Density-matrix bounds for cyclic CH₅NSi as the C–N bond stretches, (6e, 6o)

The model geometry is C1, with these bond lengths in Å: C–N 1.48; Si–C 1.85; Si–N 1.73; C–H1 1.09; C–H2 1.10; N–H3 1.01; Si–H4 1.48; Si–H5 1.49. Angles: H1–C–Si 123°, H2–C–Si 117°, H4–Si–C 125°, H5–Si–C 117°, H3–N–C 119°. Dihedrals: N–C–Si–H4 97°, H1–C–Si–N −103°, H2–C–Si–N 109°, H5–Si–C–N −108°, H3–N–C–Si 124°. From there C–N is set to r = 1.4, 1.48, 1.6, 1.8, 1.9, 2.1 and 2.3 Å, with the other exactly given coordinates fixed. At each point H is the Coulomb Hamiltonian of 6 electrons in the 6 natural orbitals of a singlet CASSCF/cc-pVDZ solution, with 13 inner orbitals kept full. This finite model is defined by its integrals in double precision, and its lower bounds say nothing about the continuum.

Orbitals at 1.48 Å (main atomic weights):
1: σ(C–H1); H1 1s 33%, C 2s 26%, C 2p 25%
2: σ(C–N, C–H1); C 2p 42%, N 2p 36%
3: σ(Si–C); C 2p 56%, Si 3p 25%
4: σ*(Si–C); Si 3p 35%, C 2p 32%, non-valence 11%
5: σ*(C–N); N 2p 28%, C 2s 27%, C 2p 26%
6: σ*(C–H1); H1 1s 46%, C 2p 37%

E(r) is H's lowest singlet eigenvalue, in millihartree (mEh) from −384.106 hartree. The correlation energy will mean its depth below the restricted Hartree–Fock solution of H that is reached from Φ, the closed-shell determinant of these orbitals with most weight in that state. How do the lower bounds hold up along this path, and do MP2 or coupled cluster fall below them?

Energy bounds are rounded outwards (lower ones down, upper ones up), and MP2, CCSD and CCSD(T) energies towards E. The bounds' gaps, and the percentages that follow, come from the printed numbers.

⟨H⟩ is linear in the one- and two-electron density matrices (the moments), so its minimum under conditions that every state obeys is a lower bound, here certified in interval arithmetic. The minimizing moments are called the optimum. With annihilators a, occupations n = a†a and their total N, ⟨B†B⟩ ≥ 0 for any linear combination B of monomials aa (D), a†a† (Q) or a†a (G). For aaa (T1) or a†aa (T2), the three-electron terms cancel in ⟨B†B + BB†⟩ ≥ 0. The moments are spin-invariant, and obey the sum rules ⟨X(N − 6)⟩ = ⟨XS_z⟩ = 0 for X = 1 or a†a.

Full CI gives the trial state Ψ, which is numerically exact, so the gaps below are the lower bounds' own slack.
r | natural occupations | weight of Φ | correlation energy | E ≤
1.4 Å | 1.98 1.98 1.97 0.03 0.02 0.02 | 0.97 | 59.9 | −55.794
1.48 Å | 1.98 1.98 1.97 0.03 0.02 0.02 | 0.96 | 62.6 | −62.557
1.6 Å | 1.98 1.97 1.96 0.04 0.03 0.02 | 0.96 | 67.1 | −61.070
1.8 Å | 1.98 1.97 1.93 0.07 0.03 0.02 | 0.94 | 76.4 | −45.234
1.9 Å | 1.98 1.97 1.91 0.09 0.03 0.02 | 0.93 | 82.2 | −35.791
2.1 Å | 1.98 1.97 1.83 0.17 0.03 0.02 | 0.89 | 96.7 | −18.868
2.3 Å | 1.98 1.98 1.71 0.29 0.02 0.02 | 0.84 | 115 | −6.391

Lower bounds, with each gap as a share of the correlation energy:
r | DQ | DQG | DQG+T1 | DQG+T1+T2
1.4 Å | −230.5 (292%) | −59.44 (6.1%) | −56.500 (1.2%) | −55.901 (0.18%)
1.48 Å | −248.0 (296%) | −66.43 (6.2%) | −63.338 (1.2%) | −62.678 (0.19%)
1.6 Å | −259.5 (296%) | −65.25 (6.2%) | −61.968 (1.3%) | −61.208 (0.21%)
1.8 Å | −258 (278%) | −49.94 (6.2%) | −46.316 (1.4%) | −45.396 (0.21%)
1.9 Å | −251 (262%) | −40.77 (6.1%) | −36.929 (1.4%) | −35.959 (0.20%)
2.1 Å | −234 (222%) | −24.27 (5.6%) | −20.034 (1.2%) | −19.032 (0.17%)
2.3 Å | −220 (186%) | −11.97 (4.9%) | −7.537 (1.0%) | −6.538 (0.13%)
mean seconds | 0.05 | 0.1 | 0.2 | 1.3

Next is the DQG optimum, uncertified. An eigenvalue is the least value of a condition's mean square over B with coefficients of norm 1 (– if above −10⁻⁵).
r | DQG gap | largest difference from Ψ's occupations | T1 eigenvalue | T2 eigenvalue | gap closed by T1
1.4 Å | 3.646 | 0.0028 | −0.0028 | −0.0040 | 81%
1.48 Å | 3.873 | 0.0035 | −0.0030 | −0.0043 | 80%
1.6 Å | 4.18 | 0.0037 | −0.0035 | −0.0051 | 79%
1.8 Å | 4.706 | 0.0042 | −0.0043 | −0.0065 | 77%
1.9 Å | 4.979 | 0.0048 | −0.0047 | −0.0072 | 77%
2.1 Å | 5.402 | 0.0053 | −0.0053 | −0.0082 | 78%
2.3 Å | 5.579 | 0.0040 | −0.0059 | −0.0085 | 79%

At 1.48 Å, Ψ has the leading weights |222000⟩ 0.964, |220200⟩ 0.011, |202020⟩ 0.0031 (digits are occupations of that point's natural orbitals, in order). The DQG optimum violates T2, for example on orbitals 3 [σ(Si–C)], 4 [σ*(Si–C)] and 5 [σ*(C–N)]. Take B₁ = a†₄↓a₄↑a₃↑ and B₂ = a†₅↓a₄↑a₃↑ (braces are anticommutators).
rounded mean of | Ψ | DQG
{B₁†, B₁} = n₃↑n₄↑(1−n₄↓) + (1−n₃↑)(1−n₄↑)n₄↓ = n₄↓ + n₃↑n₄↑ − n₃↑n₄↓ − n₄↑n₄↓ | 0.0013 | 0.0012
{B₂†, B₂} = n₃↑n₄↑(1−n₅↓) + (1−n₃↑)(1−n₄↑)n₅↓ | 0.0021 | 0.0011
{B₁†, B₂} = −[n₃↑n₄↑ − (1−n₃↑)(1−n₄↑)]a†₅↓a₄↓ = (1 − n₃↑ − n₄↑)a†₅↓a₄↓ | 0.0009 | 0.0017
In the last column the cross term's size exceeds the Cauchy–Schwarz limit √(0.0012×0.0011) = 0.0011. For B = B₁ − B₂, ⟨B†B + BB†⟩ = 0.0012 + 0.0011 − 2×0.0017 = −0.0011, against 0.0016 in Ψ. Alone, this 2×2 block gives E ≥ −66.41, closing 0.5% of the gap.

That optimum also violates T1, for example on orbitals 3 [σ(Si–C)], 4 [σ*(Si–C)] and 5 [σ*(C–N)]. Take B₁ = a₅↓a₄↑a₃↑ and B₂ = a₄↓a₄↑a₃↑.
rounded mean of | Ψ | DQG
{B₁†, B₁} = n₃↑n₄↑n₅↓ + (1−n₃↑)(1−n₄↑)(1−n₅↓) = 1 − n₃↑ − n₄↑ − n₅↓ + n₃↑n₄↑ + n₃↑n₅↓ + n₄↑n₅↓ | 0.0011 | 0.0013
{B₂†, B₂} = n₃↑n₄↑n₄↓ + (1−n₃↑)(1−n₄↑)(1−n₄↓) | 0.0020 | 0.0011
{B₁†, B₂} = [n₃↑n₄↑ − (1−n₃↑)(1−n₄↑)]a†₅↓a₄↓ = −(1 − n₃↑ − n₄↑)a†₅↓a₄↓ | −0.0009 | −0.0017
In the last column the cross term's size exceeds the Cauchy–Schwarz limit √(0.0013×0.0011) = 0.0012. For B = B₁ + B₂, ⟨B†B + BB†⟩ = 0.0013 + 0.0011 − 2×0.0017 = −0.0010, against 0.0013 in Ψ. Alone, this 2×2 block gains next to nothing.

At 2.3 Å, where the DQG gap is largest in mEh, Ψ has the leading weights |222000⟩ 0.836, |220200⟩ 0.140, |202020⟩ 0.0046. The DQG optimum violates T1, for example on orbitals 3 [σ(C–N)], 4 [σ*(C–N)] and 5 [σ*(Si–C)]. Take B₁ = a₅↓a₄↑a₃↑ and B₂ = a₅↑a₄↑a₃↓.
rounded mean of | Ψ | DQG
{B₁†, B₁} = n₃↑n₄↑n₅↓ + (1−n₃↑)(1−n₄↑)(1−n₅↓) = 1 − n₃↑ − n₄↑ − n₅↓ + n₃↑n₄↑ + n₃↑n₅↓ + n₄↑n₅↓ | 0.0010 | 0.0003
{B₂†, B₂} = n₃↓n₄↑n₅↑ + (1−n₃↓)(1−n₄↑)(1−n₅↑) | 0.0010 | −0.0002
{B₁†, B₂} = [n₄↑ + (1−n₄↑)]a†₃↑a†₅↓a₅↑a₃↓ = a†₃↑a†₅↓a₅↑a₃↓ | 0.0004 | 0.0012
The last column's −0.0002 for B₂ is already impossible, and the cross term makes it worse. For B = B₁ − B₂, ⟨B†B + BB†⟩ = 0.0003 − 0.0002 − 2×0.0012 = −0.0023, against 0.0012 in Ψ. Alone, this 2×2 block gives E ≥ −11.94, closing 0.5% of the gap.

That optimum also violates T2, for example on orbitals 1 [σ(C–H1)], 2 [σ(Si–C)], 3 [σ(C–N)] and 6 [σ*(C–H1)]. Take B₁ = a†₃↓a₆↑a₂↑ and B₂ = a†₃↓a₆↑a₁↑.
rounded mean of | Ψ | DQG
{B₁†, B₁} = n₂↑(1−n₃↓)n₆↑ + (1−n₂↑)n₃↓(1−n₆↑) = n₃↓ − n₂↑n₃↓ + n₂↑n₆↑ − n₃↓n₆↑ | 0.0077 | 0.0068
{B₂†, B₂} = n₁↑(1−n₃↓)n₆↑ + (1−n₁↑)n₃↓(1−n₆↑) | 0.0022 | 0.0013
{B₁†, B₂} = [(1−n₃↓)n₆↑ − n₃↓(1−n₆↑)]a†₂↑a₁↑ = −(n₃↓ − n₆↑)a†₂↑a₁↑ | −0.0035 | −0.0040
In the last column the cross term's size exceeds the Cauchy–Schwarz limit √(0.0068×0.0013) = 0.0030. For B = B₁ + 2B₂, ⟨B†B + BB†⟩ = 0.0068 + 4×0.0013 − 4×0.0040 = −0.0040, against 0.0025 in Ψ. Alone, this 2×2 block gives E ≥ −11.95, closing 0.4% of the gap.

MP2, CCSD (iterated from the CISD amplitudes) and CCSD(T) are floating-point values for the same H, on the restricted Hartree–Fock solution that Φ relaxes to.
r | HOMO–LUMO gap (hartree) | MP2 | CCSD | CCSD(T)
1.4 Å | 0.87 | −41.5 | −55.56 | −55.699
1.48 Å | 0.87 | −47.4 | −62.29 | −62.448
1.6 Å | 0.88 | −44.3 | −60.74 | −60.934
1.8 Å | 0.72 | −24.7 | −44.75 | −45.040
1.9 Å | 0.64 | −12.6 | −35.22 | −35.56
2.1 Å | 0.50 | 11.3 | −18.11 | −18.57
2.3 Å | 0.41 | 33.0 | −5.52 | −6.06
All the values shown lie above the upper bounds, and so above E.

One point's lower bound and another's upper bound enclose E(2.3 Å) − E(1.48 Å), which the trial energies put at 56.166.
conditions | at least | at most | width over that
DQG | −11.97 − (−62.557) = 50.587 | −6.391 − (−66.43) = 60.039 | 17%
DQG+T1 | −7.537 − (−62.557) = 55.02 | −6.391 − (−63.338) = 56.947 | 3.4%
DQG+T1+T2 | −6.538 − (−62.557) = 56.019 | −6.391 − (−62.678) = 56.287 | 0.48%
DQG+T1 proves that 1.48 Å is the lowest of these points in this orbital space, whereas DQG cannot rule out 1.6 Å.